Certifying the spin gap of a C₁₀H₁₀ non-Kekulé diradical with one square in the Pariser–Parr–Pople model

The molecule is C₁₀H₁₀, with the SMILES [CH2]C(=C)C(=C)C1=CC([CH2])=C1. Its 10 carbons, numbered in that order, have one π orbital each, and the 10 bonds are 1–2–3, 4–5, 6–7–8–9, 2–4, 4–6, 6–10 and 8–10. The Hamiltonian is H = −t Σ hᵢⱼ + U Σ nᵢ↑nᵢ↓ + Σ Vᵢⱼ(nᵢ − 1)(nⱼ − 1), where hᵢⱼ = Σσ (c†ᵢσ cⱼσ + h.c.) hops along a bond. Here t = 2.4 eV and U = 8 eV. The geometry is idealized as flat, with bonds of 1.4 Å, regular rings, radial bonds from the rings and 120° angles in the chains; 1–2–4–5 and 2–4–6–7 are trans. The last sum has each pair of atoms once. At r Å apart, Vᵢⱼ is the screened form U/(2√(1 + 0.6117r²)) rounded to 0.01 eV, which at the shortest distances gives 2.70 eV at 1.40 Å, 2.17 eV at 1.98 Å and 1.87 eV at 2.42 Å.

For 10 π electrons in this finite lattice model, E(S) is the lowest energy with total spin S. Which spin lies lowest, and by how much?

Bounds are rounded outwards (lower ones down, upper ones up). Gaps and ratios come from the rounded numbers.

The Hückel levels are ±5.623, ±4.353, ±2.400, ±1.130 and 0 (twice) eV, so 10 free electrons leave an open shell, with two in the two orbitals at 0 eV. That level is spanned by |1⟩ − |3⟩ and |7⟩ − |10⟩, which share no atom. Atoms 1, 3, 4, 7, 9 and 10 form one sublattice, against four in the other, so Ovchinnikov's rule suggests S = 1. The table has the first four of the six possible spins.

S | multiplets | free electrons | E(S) ≤ (Lanczos vector)
0 | 19,404 | −27.01 | −17.1608
1 | 29,700 | −27.01 | −17.1971
2 | 12,375 | −24.75 | −15.8230
3 | 1,925 | −19.95 | −12.8613

The trial states suggest Δ = E(0) − E(1) ≈ 0.0363 eV, but a positive lower bound on Δ needs a lower bound on E(0) above −17.1971 eV. We minimize ⟨H⟩ over moments for which ⟨A†B⟩ is a positive semidefinite matrix, and verify the dual solution in interval arithmetic. The sector enters as ⟨A†Z⟩ = 0 for Z = Σnᵢ − 10 and the total Sᶻ − S and S⁺, which annihilate a multiplet's top state. Moments are averaged over particle–hole conjugation. Rung 0 draws A and B from 1, cᵢσ, nᵢ, nᵢ↑nᵢ↓, cᵢ↑cᵢ↓ and the spins Sᵢ, and each later rung adds a family, all together with adjoints, spin-rotated images and i ↔ j.

rung | added | moments | seconds | E(0) ≥ | E(1) ≥ | Δ ≥ | Δ ≤
0 | – | 214 and 380 | 0.2 | −27.0107 | −27.0107 | −9.8136 | 9.8499
1 | nᵢ↓cᵢ↑ on the 10 atoms | 280 and 515 | 0.3 | −19.5792 | −19.1498 | −2.3821 | 1.9890
2 | c†ᵢσ cⱼσ′ and cᵢσ cⱼσ′ on the 10 bonds | 582 and 1241 | 2.6 | −18.7880 | −18.3884 | −1.5909 | 1.2276
3 | Sᶻᵢcⱼ↑ + S⁻ᵢcⱼ↓ on the 10 bonds | 804 and 1685 | 5.3 | −17.8160 | −17.6614 | −0.6189 | 0.5006
4 | nᵢcⱼ↑ on the 10 bonds | 1150 and 2389 | 13 | −17.7001 | −17.5640 | −0.5030 | 0.4032
5 | c†ⱼ↓cᵢ↑cᵢ↓ on the 10 bonds | 1620 and 3339 | 27 | −17.6258 | −17.4999 | −0.4287 | 0.3391

No rung proves Δ > 0: the last leaves 0.4650 eV between the bounds on E(0), which is 13 times the expected gap. The differences of each rung's two lower bounds, −0.4294, −0.3996, −0.1546, −0.1361 and −0.1259 eV from rung 1 on, are only estimates, and rungs 1, 2, 3, 4 and 5 have the sign opposite to the trial states'.

Fixing Sᶻ = 0 alone could never prove this order, since the triplet has such a component too. At rung 3 the bound with no condition on the spin is −17.8311 eV, against −17.8160 eV for S = 0.

Some uncertified moments at rung 5, beside the trial states', are:

moment | S = 0, optimum | S = 0, trial | S = 1, optimum | S = 1, trial
⟨Sᶻ₁⟩ | 0.000 | 0.000 | 0.267 | 0.299
⟨Sᶻ₂⟩ | 0.000 | 0.000 | −0.064 | −0.082
⟨Sᶻ₃⟩ | 0.000 | 0.000 | 0.267 | 0.298
⟨Sᶻ₄⟩ | 0.000 | 0.000 | 0.030 | 0.047
⟨Sᶻ₅⟩ | 0.000 | 0.000 | −0.012 | −0.085
⟨Sᶻ₆⟩ | 0.000 | 0.000 | −0.045 | −0.081
⟨Sᶻ₇⟩ | 0.000 | 0.000 | 0.255 | 0.285
⟨Sᶻ₈⟩ | 0.000 | 0.000 | −0.033 | −0.049
⟨h₁₂⟩ | 1.172 | 1.193 | 1.177 | 1.188
⟨h₂₃⟩ | 1.171 | 1.196 | 1.176 | 1.190
⟨h₂₄⟩ | 0.740 | 0.638 | 0.720 | 0.664
⟨h₄₅⟩ | 1.419 | 1.524 | 1.396 | 1.491
⟨h₄₆⟩ | 0.836 | 0.728 | 0.850 | 0.751
⟨h₆₇⟩ | 0.996 | 1.031 | 0.988 | 1.025
⟨h₆,₁₀⟩ | 0.996 | 1.029 | 0.988 | 1.024
⟨h₇₈⟩ | 0.747 | 0.703 | 0.753 | 0.703
electrons per orbital at −2.400 | 1.869 | 1.865 | 1.864 | 1.862
electrons per orbital at −1.130 | 1.712 | 1.771 | 1.679 | 1.750
electrons per orbital at 0.000 | 1.000 | 1.000 | 1.000 | 1.000
electrons per orbital at 1.130 | 0.288 | 0.229 | 0.321 | 0.250

For the plain Hubbard model on the same graph, in units of t, the first rungs give these lower bounds on Δ.

model | E(1) ≤ | E(0) ≤ | difference | rung 1 | rung 2 | rung 3 | rung 4
Hubbard, U = 1t | −9.207 | −9.204 | 0.003 | −0.295 | −0.254 | −0.088 | −0.079
Hubbard, U = 2t | −7.555 | −7.544 | 0.011 | −0.609 | −0.541 | −0.183 | −0.163
Hubbard, U = 4t | −5.271 | −5.244 | 0.027 | −1.005 | −0.889 | −0.295 | −0.265